Stacking of close-packed layers, with V₂, V₃, V₄, V₅ and V₆

An infinite stack of close-packed layers has each layer in position A, B or C, unlike the one below. Let δₖ be 1 if layers i − k and i have the same position, and 0 otherwise. The energy is the sum over i of w = V₂δ₂ + V₃δ₃ + V₄δ₄ + V₅δ₅ + V₆δ₆. Bound the least energy per layer, E₀, over all sequences, for (V₂, V₃, V₄, V₅, V₆) = (−1, 5, 5, 2, −4), (1, 3, −3, 3, 4) and (−1, −1, −2, −1, 2).

Call a layer h if its two neighbours have the same position, and c otherwise. Then δ₂ = 1 after h, δ₃ = 1 after cc, δ₄ = 1 after chc, hch or hhh, δ₅ = 1 after ccch, cchh, chhc, hccc or hhcc and δ₆ = 1 after ccccc, cchcc, chcch, chchh, chhhc, hcchc, hchch, hchhh, hhchc, hhhch or hhhhh. A sequence is a walk v → v′ on 16 states, the last four symbols, and w(x) is the cost of appending x. For any function u, u(v′) − u(v) telescopes, so E₀ ≥ min [w + u(v′) − u(v)] over all steps. Any cycle's mean cost is an upper bound, and the best u reaches the minimum mean cycle.

For (−1, 5, 5, 2, −4), no step is cheaper than appending h to chcc, so E₀ ≥ −1 − 4 = −5. Howard's policy iteration chooses one step p from each state, at first the cheapest. It keeps the best cycle, reroutes the states that miss it, and solves u(v) = w − (cycle mean) + u(v′) along p. The next round takes the steps of least w + u(v′). The table gives each round's p, after rerouting, and its u.

v | w(c) | w(h) | p₁ | u₁ | p₂ | u₂ | p₃ | u₃
cccc | 1 | 1 | h | 29/2 | h | 14 | h | 37/3
ccch | 5 | 1 | h | 49/4 | c | 35/3 | h | 10
cchc | 1 | 4 | h | 11/4 | h | 16/3 | h | 16/3
cchh | 2 | 4 | c | 10 | h | 23/3 | h | 23/3
chcc | 7 | −5 | h | 5/4 | h | 4 | h | 4
chch | 5 | −5 | h | −5/2 | h | 0 | h | 0
chhc | 7 | 4 | h | 27/4 | h | 9 | h | 9
chhh | −4 | 4 | c | 0 | c | 7/3 | c | 7/3
hccc | 5 | 1 | h | 29/2 | h | 14 | h | 37/3
hcch | 1 | 1 | c | 5 | c | 23/3 | c | 23/3
hchc | 5 | 0 | h | −5/4 | h | 4/3 | h | 4/3
hchh | 2 | 0 | h | 5/4 | h | 11/3 | h | 11/3
hhcc | 7 | −1 | h | 21/4 | h | 8 | h | 8
hhch | 1 | −1 | h | 3/2 | c | 11/3 | c | 11/3
hhhc | 7 | 0 | h | 11/4 | h | 5 | h | 5
hhhh | 0 | 0 | c | 4 | c | 19/3 | c | 19/3

Gaps are relative to the full range of the energy per layer, from the minimum to the maximum mean cycle, 124/21.
Round 1: repeating (chhh) = 8H gives E₀ ≤ −5/4. The worst step, cchh → chhh, gives E₀ ≥ 4 − 10 = −6, a gap of 80%.
Round 2: repeating (hhchch) = 6H gives E₀ ≤ −4/3. The worst step, ccch → cchh, gives E₀ ≥ 1 + 23/3 − 35/3 = −3, a gap of 28%.
Round 3: repeating (hhchch) = 6H gives E₀ ≤ −4/3. Take u = u₃. Then no excess Δ = w + u(v′) − u(v) + 4/3 is negative:

v | u | Δ(c) | Δ(h)
cccc | 37/3 | 7/3 | 0
ccch | 10 | 5/3 | 0
cchc | 16/3 | 1 | 0
cchh | 23/3 | 14/3 | 0
chcc | 4 | 50/3 | 0
chch | 0 | 23/3 | 0
chhc | 9 | 22/3 | 0
chhh | 7/3 | 0 | 28/3
hccc | 37/3 | 19/3 | 0
hcch | 23/3 | 0 | 7/3
hchc | 4/3 | 9 | 0
hchh | 11/3 | 26/3 | 0
hhcc | 8 | 38/3 | 0
hhch | 11/3 | 0 | 1/3
hhhc | 5 | 34/3 | 0
hhhh | 19/3 | 0 | 4/3

Δ vanishes along chhh → hhhc → hhch → hchc → chch → hchh → chhh, which repeats (chchhh), the polytype 6H with layers ABCBAB, so E₀ = (2V₂ + 2V₄ + 3V₆)/3 = −4/3. No other cycle ties. A cheapest fault, …(chchhh) chhh (chchhh)…, pays 1/3 on hhch → hchh. Now vary V₄ alone. As E₀ is concave, certificates at the crossings and limits (not shown) prove the whole table.

a ground state | E₀ | range
(h) = 2H | V₄ − 5 | V₄ ≤ 1
(chchhh) = 6H | (2V₄ − 14)/3 | 1 ≤ V₄ ≤ 11/2
(chhh) = 8H | (2V₄ − 15)/4 | 11/2 ≤ V₄ ≤ 13/2
(cch) = 6H | (V₄ − 8)/3 | 13/2 ≤ V₄ ≤ 11
(c) = 3C | 1 | V₄ ≥ 11

For (1, 3, −3, 3, 4), no step is cheaper than appending c to ccch, so E₀ ≥ −3.

v | w(c) | w(h) | p₁ | u₁ | p₂ | u₂
cccc | 7 | 4 | h | 1/2 | h | 1/2
ccch | −3 | 4 | c | −4 | c | −4
cchc | 7 | −2 | h | −3/2 | h | −3/2
cchh | 3 | −2 | h | 4 | h | 4
chcc | 6 | 5 | h | 11/2 | h | 11/2
chch | −3 | 5 | c | 0 | c | 0
chhc | 6 | −2 | h | 5/2 | h | 5/2
chhh | 4 | −2 | h | 11/2 | h | 11/2
hccc | 3 | 4 | c | 4 | h | 1/2
hcch | 1 | 4 | c | 0 | c | 0
hchc | 3 | 2 | h | 5/2 | h | 5/2
hchh | 3 | 2 | h | 8 | c | 6
hhcc | 6 | 1 | h | 3/2 | h | 3/2
hhch | 1 | 1 | c | 4 | c | 4
hhhc | 6 | 2 | h | 13/2 | h | 13/2
hhhh | 0 | 2 | c | 7 | c | 7

Gaps are relative to the full range, 15/2.
Round 1: repeating (ch) = 4H gives E₀ ≤ −1/2. The worst step, hccc → ccch, gives E₀ ≥ 4 − 4 − 4 = −4, a gap of 47%.
Round 2: repeating (ch) = 4H gives E₀ ≤ −1/2. Take u = u₂. Then no excess Δ = w + u(v′) − u(v) + 1/2 is negative:

v | u | Δ(c) | Δ(h)
cccc | 1/2 | 15/2 | 0
ccch | −4 | 0 | 25/2
cchc | −3/2 | 29/2 | 0
cchh | 4 | 2 | 0
chcc | 11/2 | 3/2 | 0
chch | 0 | 0 | 23/2
chhc | 5/2 | 11/2 | 0
chhh | 11/2 | 11/2 | 0
hccc | 1/2 | 7/2 | 0
hcch | 0 | 0 | 17/2
hchc | 5/2 | 13/2 | 0
hchh | 6 | 0 | 2
hhcc | 3/2 | 11/2 | 0
hhch | 4 | 0 | 7/2
hhhc | 13/2 | 3/2 | 0
hhhh | 7 | 0 | 5/2

Δ vanishes along chch → hchc → chch, which repeats (ch), the polytype 4H with layers ABCB, so E₀ = (V₂ + 2V₄ + V₆)/2 = −1/2. No other cycle ties. A cheapest fault, …(ch) cchch (ch)…, pays 13/2 on hchc → chcc. Now vary V₄ alone.

a ground state | E₀ | range
(ch) = 4H | (5 + 2V₄)/2 | V₄ ≤ −5/4
(chh) = 9R | (5 + V₄)/3 | −5/4 ≤ V₄ ≤ 11/2
(cchh) = 12R | 7/2 | V₄ ≥ 11/2

For (−1, −1, −2, −1, 2), no step is cheaper than appending h to cchc, so E₀ ≥ −1 − 2 = −3.

v | w(c) | w(h) | p₁ | u₁ | p₂ | u₂
cccc | 1 | −2 | h | 0 | h | 0
ccch | −2 | −2 | c | 0 | c | 0
cchc | 1 | −3 | h | 0 | h | 0
cchh | −1 | −3 | c | 1 | h | 0
chcc | −2 | 1 | c | 0 | c | 0
chch | −2 | 1 | c | 1 | c | 1
chhc | −2 | −3 | c | 0 | c | 0
chhh | 2 | −3 | h | 1 | h | 1
hccc | −1 | −2 | h | 0 | h | 0
hcch | 0 | −2 | h | 1 | h | 0
hchc | −1 | −1 | c | 1 | c | 1
hchh | −1 | −1 | c | 1 | c | 1
hhcc | −2 | −1 | c | 0 | c | 0
hhch | 0 | −1 | h | 2 | h | 2
hhhc | −2 | −1 | c | 0 | c | 0
hhhh | 0 | −1 | c | 2 | c | 2

Gaps are relative to the full range, 3.
Round 1: repeating (chccch) = 18R gives E₀ ≤ −2. The worst step, cchh → chhh, gives E₀ ≥ −3 + 1 − 1 = −3, a gap of 33%.
Round 2: repeating (chccch) = 18R gives E₀ ≤ −2. Take u = u₂. Then no excess Δ = w + u(v′) − u(v) + 2 is negative:

v | u | Δ(c) | Δ(h)
cccc | 0 | 3 | 0
ccch | 0 | 0 | 0
cchc | 0 | 3 | 0
cchh | 0 | 1 | 0
chcc | 0 | 0 | 3
chch | 1 | 0 | 3
chhc | 0 | 0 | 1
chhh | 1 | 3 | 0
hccc | 0 | 1 | 0
hcch | 0 | 2 | 0
hchc | 1 | 0 | 1
hchh | 1 | 0 | 1
hhcc | 0 | 0 | 1
hhch | 2 | 1 | 0
hhhc | 0 | 0 | 3
hhhh | 2 | 0 | 1

Δ vanishes along chch → hchc → chcc → hccc → ccch → cchc → chch, which repeats (ccchch), the polytype 18R with layers ABCABACABCACBCABCB, so E₀ = (2V₂ + 2V₃ + 3V₄ + 2V₅)/6 = −2. Other cycles, such as (ccchhhh) = 7H, have no excess either. In all, 12 steps on 11 states lie on such cycles. The largest eigenvalue of their adjacency matrix is the root 1.1128 of x⁷ − x − 1, whose logarithm, 0.107, is the residual entropy per layer. Now vary V₃ alone.

a ground state | E₀ | range
(c) = 3C | 2 + V₃ | V₃ ≤ −13/2
(cccch) = 10H | (3V₃ − 3)/5 | −13/2 ≤ V₃ ≤ −17/3
(cccchh) = 18R | (3V₃ − 7)/6 | −17/3 ≤ V₃ ≤ −11/3
(cccchch) = 7H | (3V₃ − 10)/7 | −11/3 ≤ V₃ ≤ −5/2
(ccchch) = 18R | (V₃ − 5)/3 | −5/2 ≤ V₃ ≤ −1
(ccchhhh) = 7H | (2V₃ − 12)/7 | −1 ≤ V₃ ≤ 1/6
(chh) = 9R | −5/3 | V₃ ≥ 1/6